Three-index conditions on a few orbitals: the H₈²⁺ ladder at 1.3 Å, (6e, 8o)

The 8 protons form a 2 × 4 square grid, numbered row by row, with the spacing 1.3 Å. H is the Coulomb Hamiltonian of 6 electrons in the 8 natural orbitals of a ¹Ag CASSCF/6-31G solution. This finite model is defined by its integrals in double precision, and its lower bounds say nothing about the continuum.

Orbitals (D2h labels; main atomic weights):
1 (ag): σ; H2/H3/H6/H7 1s 70%, H1/H4/H5/H8 1s 29%
2 (b₁u): σ; H1/H4/H5/H8 1s 68%, H2/H3/H6/H7 1s 32%
3 (b₂u): σ; H2/H3/H6/H7 1s 74%, H1/H4/H5/H8 1s 26%
4 (ag): mixed; H1/H4/H5/H8 1s 71%, H2/H3/H6/H7 1s 29%
5 (b₃g): σ*; H1/H4/H5/H8 1s 52%, H2/H3/H6/H7 1s 47%
6 (b₁u): σ*; H2/H3/H6/H7 1s 68%, H1/H4/H5/H8 1s 32%
7 (b₂u): σ*; H1/H4/H5/H8 1s 72%, H2/H3/H6/H7 1s 27%
8 (b₃g): σ*; H2/H3/H6/H7 1s 52%, H1/H4/H5/H8 1s 48%

The determinant Φ with occupations |22200000⟩ lies at −3.0356 hartree. E is H's lowest singlet eigenvalue, in millihartree (mEh) from there, and −E will be called the correlation energy. On which orbitals must T1 and T2′ be imposed to mend the DQG lower bound?

Energy bounds are rounded outwards (lower ones down, upper ones up). The gaps and percentages that follow come from the printed numbers.

⟨H⟩ is linear in the one- and two-electron density matrices (the moments), so its minimum under conditions that every state obeys is a lower bound, here certified in interval arithmetic. The minimizing moments are called the optimum. With annihilators a, occupations n = a†a and their total N, ⟨B†B⟩ ≥ 0 for any linear combination B of monomials aa (D), a†a† (Q) or a†a (G). For aaa (T1) or a†aa (T2), the three-electron terms cancel in ⟨B†B + BB†⟩ ≥ 0. T2′ is ⟨B†B + CC†⟩ ≥ 0, where C is of type a†aa and B adds single annihilators to it. The moments are spin-invariant, and obey the sum rules ⟨X(N − 6)⟩ = ⟨XS_z⟩ = 0 for X = 1 or a†a.

Full CI (312 ¹Ag functions) gives a state Ψ with the leading weights |22200000⟩ 0.762, |22020000⟩ 0.077, |22002000⟩ 0.029, |12110010⟩ 0.020, |21111000⟩ 0.019, |11210100⟩ 0.015 and occupations 1.932, 1.876, 1.688, 0.274, 0.119, 0.047, 0.038, 0.027. Another singlet lies only about 22 mEh higher, so an optimum may resemble a mixture of states more than Ψ. Ψ proves E ≤ −151.18 and is numerically exact, so a lower bound's gap to that is its own slack. DQG gives E ≥ −205.9 in 0.1 s, a gap of 54.72 mEh, or 36% of the correlation energy.

Restricted to k orbitals, T1 and T2′ are matrices with one row for each operator, or k(2k² − k + 1) spin-adapted rows. The DQG optimum, with (uncertified) occupations 1.885, 1.853, 1.165, 0.775, 0.134, 0.099, 0.060, 0.028, violates them by over 10⁻⁵ on 0 of the 28 pairs, 29 of the 56 triples and 64 of the 70 quadruples of orbitals. An eigenvalue is the least value of a condition's mean square over B with coefficients of norm 1. Each line below adds the conditions on one of the most violated sets to DQG, or on all sets of a size at once, as separate matrices.
orbitals | rows | lowest eigenvalue | E ≥ | DQG gap closed
{1,2,4} | 48 | −0.016 | −205.0 | 1.6%
{3,5,6} | 48 | −0.015 | −205.3 | 1.1%
{1,4,5} | 48 | −0.014 | −205.7 | 0.4%
{1,2,3,4} | 116 | −0.024 | −204.2 | 3.1%
{1,2,4,6} | 116 | −0.023 | −202.3 | 6.6%
{2,3,6,7} | 116 | −0.022 | −205.1 | 1.5%
{2,3,5,6} | 116 | −0.020 | −204.7 | 2.2%
all pairs | 392 | – | −205.9 | 0%
all triples | 2688 | – | −203.7 | 4.0%
all quadruples | 8120 | – | −200.0 | 11%

Now grow the best of those quadruples, 1, 2 [σ], 4 [mixed] and 6 [σ*], by adding each time the orbital that exposes the lowest eigenvalue. The DQG optimum violates T1 on the set. For B = a₆↑a₄↑a₂↑ (braces are anticommutators), {B†, B} = n₂↑n₄↑n₆↑ + (1−n₂↑)(1−n₄↑)(1−n₆↑) = 1 − n₂↑ − n₄↑ − n₆↑ + n₂↑n₄↑ + n₂↑n₆↑ + n₄↑n₆↑ has the mean 0.013 in Ψ, but −0.009 in that optimum.
The DQG optimum violates T2′ on the set. Take B₁ = a†₄↓a₄↑a₂↑ and B₂ = a†₁↓a₄↑a₂↑.
rounded mean of | Ψ | DQG
{B₁†, B₁} = n₂↑n₄↑(1−n₄↓) + (1−n₂↑)(1−n₄↑)n₄↓ = n₄↓ + n₂↑n₄↑ − n₂↑n₄↓ − n₄↑n₄↓ | 0.026 | 0.157
{B₂†, B₂} = (1−n₁↓)n₂↑n₄↑ + n₁↓(1−n₂↑)(1−n₄↑) | 0.021 | 0.005
{B₁†, B₂} = −[n₂↑n₄↑ − (1−n₂↑)(1−n₄↑)]a†₁↓a₄↓ = (1 − n₂↑ − n₄↑)a†₁↓a₄↓ | 0.000 | 0.041
In the last column the cross term's size exceeds the Cauchy–Schwarz limit √(0.157×0.005) = 0.028. For B = B₁ − 3B₂, ⟨B†B + BB†⟩ = 0.157 + 9×0.005 − 6×0.041 = −0.044, against 0.215 in Ψ. With 116 rows on {1,2,4,6} (0.2 s), E ≥ −202.3: 6.6% of the DQG gap is closed.

Adding orbital 3, 5, 7 or 8 would expose an eigenvalue of −0.015, −0.017, −0.0049 or −0.0012, so 5 [σ*] is next. The previous optimum violates T1 on the enlarged set. Take B₁ = a₄↓a₄↑a₂↑, B₂ = a₅↓a₅↑a₂↑, B₃ = a₆↑a₄↓a₁↑ and B₄ = a₆↓a₆↑a₂↑, with {B₂†, B₃} = 0.
rounded mean of | Ψ | optimum
{B₁†, B₁} = n₂↑n₄↑n₄↓ + (1−n₂↑)(1−n₄↑)(1−n₄↓) = 1 − n₂↑ − n₄↑ − n₄↓ + n₂↑n₄↑ + n₂↑n₄↓ + n₄↑n₄↓ | 0.09487 | 0.20923
{B₂†, B₂} = n₂↑n₅↑n₅↓ + (1−n₂↑)(1−n₅↑)(1−n₅↓) | 0.06945 | 0.03177
{B₃†, B₃} = n₁↑n₄↓n₆↑ + (1−n₁↑)(1−n₄↓)(1−n₆↑) | 0.02506 | 0.02384
{B₄†, B₄} = n₂↑n₆↑n₆↓ + (1−n₂↑)(1−n₆↑)(1−n₆↓) | 0.04957 | 0.02179
{B₁†, B₂} = [n₂↑ + (1−n₂↑)]a†₄↑a†₄↓a₅↓a₅↑ = a†₄↑a†₄↓a₅↓a₅↑ | 0.05801 | 0.04860
{B₁†, B₃} = −[n₄↓ + (1−n₄↓)]a†₂↑a†₄↑a₆↑a₁↑ = −a†₂↑a†₄↑a₆↑a₁↑ | 0.00986 | 0.01199
{B₁†, B₄} = [n₂↑ + (1−n₂↑)]a†₄↑a†₄↓a₆↓a₆↑ = a†₄↑a†₄↓a₆↓a₆↑ | 0.00965 | −0.01991
{B₂†, B₄} = [n₂↑ + (1−n₂↑)]a†₅↑a†₅↓a₆↓a₆↑ = a†₅↑a†₅↓a₆↓a₆↑ | 0.00774 | 0.00982
{B₃†, B₄} = −[n₆↑ + (1−n₆↑)]a†₁↑a†₄↓a₆↓a₂↑ = −a†₁↑a†₄↓a₆↓a₂↑ | 0.01472 | 0.01316
For B = B₁ − 2B₂ − 2B₃ + 3B₄, the last column gives ⟨B†B + BB†⟩ = 0.20923 + 4×0.03177 + 4×0.02384 + 9×0.02179 − 4×0.04860 − 4×0.01199 − 6×0.01991 − 12×0.00982 − 12×0.01316 = −0.00980, against 0.43594 in Ψ.
The previous optimum violates T2′ on the enlarged set. Take B₁ = a†₄↓a₆↑a₅↑, B₂ = a†₆↓a₅↑a₄↑ and B₃ = a†₅↓a₆↑a₄↑.
rounded mean of | Ψ | optimum
{B₁†, B₁} = (1−n₄↓)n₅↑n₆↑ + n₄↓(1−n₅↑)(1−n₆↑) = n₄↓ − n₄↓n₅↑ − n₄↓n₆↑ + n₅↑n₆↑ | 0.1170 | 0.3442
{B₂†, B₂} = n₄↑n₅↑(1−n₆↓) + (1−n₄↑)(1−n₅↑)n₆↓ | 0.0211 | 0.0240
{B₃†, B₃} = n₄↑(1−n₅↓)n₆↑ + (1−n₄↑)n₅↓(1−n₆↑) | 0.0456 | 0.0074
{B₁†, B₂} = [n₅↑ + (1−n₅↑)]a†₆↑a†₆↓a₄↓a₄↑ = a†₆↑a†₆↓a₄↓a₄↑ | 0.0097 | −0.0199
{B₁†, B₃} = −[n₆↑ + (1−n₆↑)]a†₅↑a†₅↓a₄↓a₄↑ = −a†₅↑a†₅↓a₄↓a₄↑ | −0.0580 | −0.0486
{B₂†, B₃} = −[n₄↑ + (1−n₄↑)]a†₅↑a†₅↓a₆↓a₆↑ = −a†₅↑a†₅↓a₆↓a₆↑ | −0.0077 | −0.0098
For B = B₁ + 2B₂ + 4B₃, the last column gives ⟨B†B + BB†⟩ = 0.3442 + 4×0.0240 + 16×0.0074 − 4×0.0199 − 8×0.0486 − 16×0.0098 = −0.0666, against 0.3826 in Ψ. With 230 rows on {1,2,4,5,6} (0.2 s), E ≥ −200.6: 9.7% of the DQG gap is closed.

Adding orbital 3, 7 or 8 would expose an eigenvalue of −0.041, −0.014 or −0.014, so 3 [σ] is next. The previous optimum violates T1 on the enlarged set. Take B₁ = a₆↑a₅↓a₅↑, B₂ = a₆↑a₄↓a₄↑, B₃ = a₆↑a₃↓a₃↑ and B₄ = a₆↑a₂↓a₂↑.
rounded mean of | Ψ | optimum
{B₁†, B₁} = n₅↑n₅↓n₆↑ + (1−n₅↑)(1−n₅↓)(1−n₆↑) = 1 − n₅↑ − n₅↓ − n₆↑ + n₅↑n₅↓ + n₅↑n₆↑ + n₅↓n₆↑ | 0.9066 | 0.9120
{B₂†, B₂} = n₄↑n₄↓n₆↑ + (1−n₄↑)(1−n₄↓)(1−n₆↑) | 0.8166 | 0.4758
{B₃†, B₃} = n₃↑n₃↓n₆↑ + (1−n₃↑)(1−n₃↓)(1−n₆↑) | 0.1309 | 0.2091
{B₄†, B₄} = n₂↑n₂↓n₆↑ + (1−n₂↑)(1−n₂↓)(1−n₆↑) | 0.0362 | 0.0310
{B₁†, B₂} = [n₆↑ + (1−n₆↑)]a†₅↑a†₅↓a₄↓a₄↑ = a†₅↑a†₅↓a₄↓a₄↑ | 0.0580 | 0.0469
{B₁†, B₃} = [n₆↑ + (1−n₆↑)]a†₅↑a†₅↓a₃↓a₃↑ = a†₅↑a†₅↓a₃↓a₃↑ | −0.1644 | −0.1039
{B₁†, B₄} = [n₆↑ + (1−n₆↑)]a†₅↑a†₅↓a₂↓a₂↑ = a†₅↑a†₅↓a₂↓a₂↑ | −0.0853 | −0.1171
{B₂†, B₃} = [n₆↑ + (1−n₆↑)]a†₄↑a†₄↓a₃↓a₃↑ = a†₄↑a†₄↓a₃↓a₃↑ | −0.2522 | −0.2468
{B₂†, B₄} = [n₆↑ + (1−n₆↑)]a†₄↑a†₄↓a₂↓a₂↑ = a†₄↑a†₄↓a₂↓a₂↑ | −0.1200 | −0.0760
{B₃†, B₄} = [n₆↑ + (1−n₆↑)]a†₃↑a†₃↓a₂↓a₂↑ = a†₃↑a†₃↓a₂↓a₂↑ | 0.0456 | 0.0167
For B = B₁ + 2B₂ + 2B₃ + 5B₄, the last column gives ⟨B†B + BB†⟩ = 0.9120 + 4×0.4758 + 4×0.2091 + 25×0.0310 + 4×0.0469 − 4×0.1039 − 10×0.1171 − 8×0.2468 − 20×0.0760 + 20×0.0167 = −0.1328, against 0.8174 in Ψ.
The previous optimum violates T2′ on the enlarged set. Take B₁ = a†₄↓a₅↑a₁↑, B₂ = a†₁↓a₃↑a₂↑ and B₃ = a†₂↓a₃↑a₁↑, with {B₁†, B₂} = 0.
rounded mean of | Ψ | optimum
{B₁†, B₁} = n₁↑(1−n₄↓)n₅↑ + (1−n₁↑)n₄↓(1−n₅↑) = n₄↓ − n₁↑n₄↓ + n₁↑n₅↑ − n₄↓n₅↑ | 0.0508 | 0.0483
{B₂†, B₂} = (1−n₁↓)n₂↑n₃↑ + n₁↓(1−n₂↑)(1−n₃↑) | 0.0195 | 0.0190
{B₃†, B₃} = n₁↑(1−n₂↓)n₃↑ + (1−n₁↑)n₂↓(1−n₃↑) | 0.0327 | 0.0059
{B₁†, B₃} = [n₁↑ + (1−n₁↑)]a†₂↓a†₅↑a₄↓a₃↑ = a†₂↓a†₅↑a₄↓a₃↑ | −0.0200 | −0.0178
{B₂†, B₃} = −[n₃↑ + (1−n₃↑)]a†₂↑a†₂↓a₁↓a₁↑ = −a†₂↑a†₂↓a₁↓a₁↑ | −0.0106 | −0.0114
For B = B₁ + B₂ + 2B₃, the last column gives ⟨B†B + BB†⟩ = 0.0483 + 0.0190 + 4×0.0059 − 4×0.0178 − 4×0.0114 = −0.0259, against 0.0787 in Ψ. With 402 rows on {1,2,3,4,5,6} (0.3 s), E ≥ −188.5: 32% of the DQG gap is closed.

Adding orbital 7 or 8 would expose an eigenvalue of −0.025 or −0.016, so 7 [σ*] is next. With 644 rows on {1,2,3,4,5,6,7} (0.9 s), E ≥ −177.0: 53% of the DQG gap is closed.

Orbital 8 [σ*] comes last. With 968 rows on {1,2,3,4,5,6,7,8} (2.0 s), E ≥ −158.81: 86% of the DQG gap is closed, and 7.63 mEh (5.0% of the correlation energy) is left.

Leaving one orbital out loses part of the full gain, from DQG to T1 and T2′ on all orbitals:
orbital | occupation in Ψ | E ≥ | share of the full gain lost
1 [σ] | 1.932 | −193.8 | 74%
2 [σ] | 1.876 | −195.1 | 77%
3 [σ] | 1.688 | −193.4 | 73%
4 [mixed] | 0.274 | −193.5 | 74%
5 [σ*] | 0.119 | −190.6 | 68%
6 [σ*] | 0.047 | −191.3 | 69%
7 [σ*] | 0.038 | −181.2 | 48%
8 [σ*] | 0.027 | −177.0 | 39%

So 7 of the 8 orbitals, with 67% of the rows, bring 61% of what all 8 gain.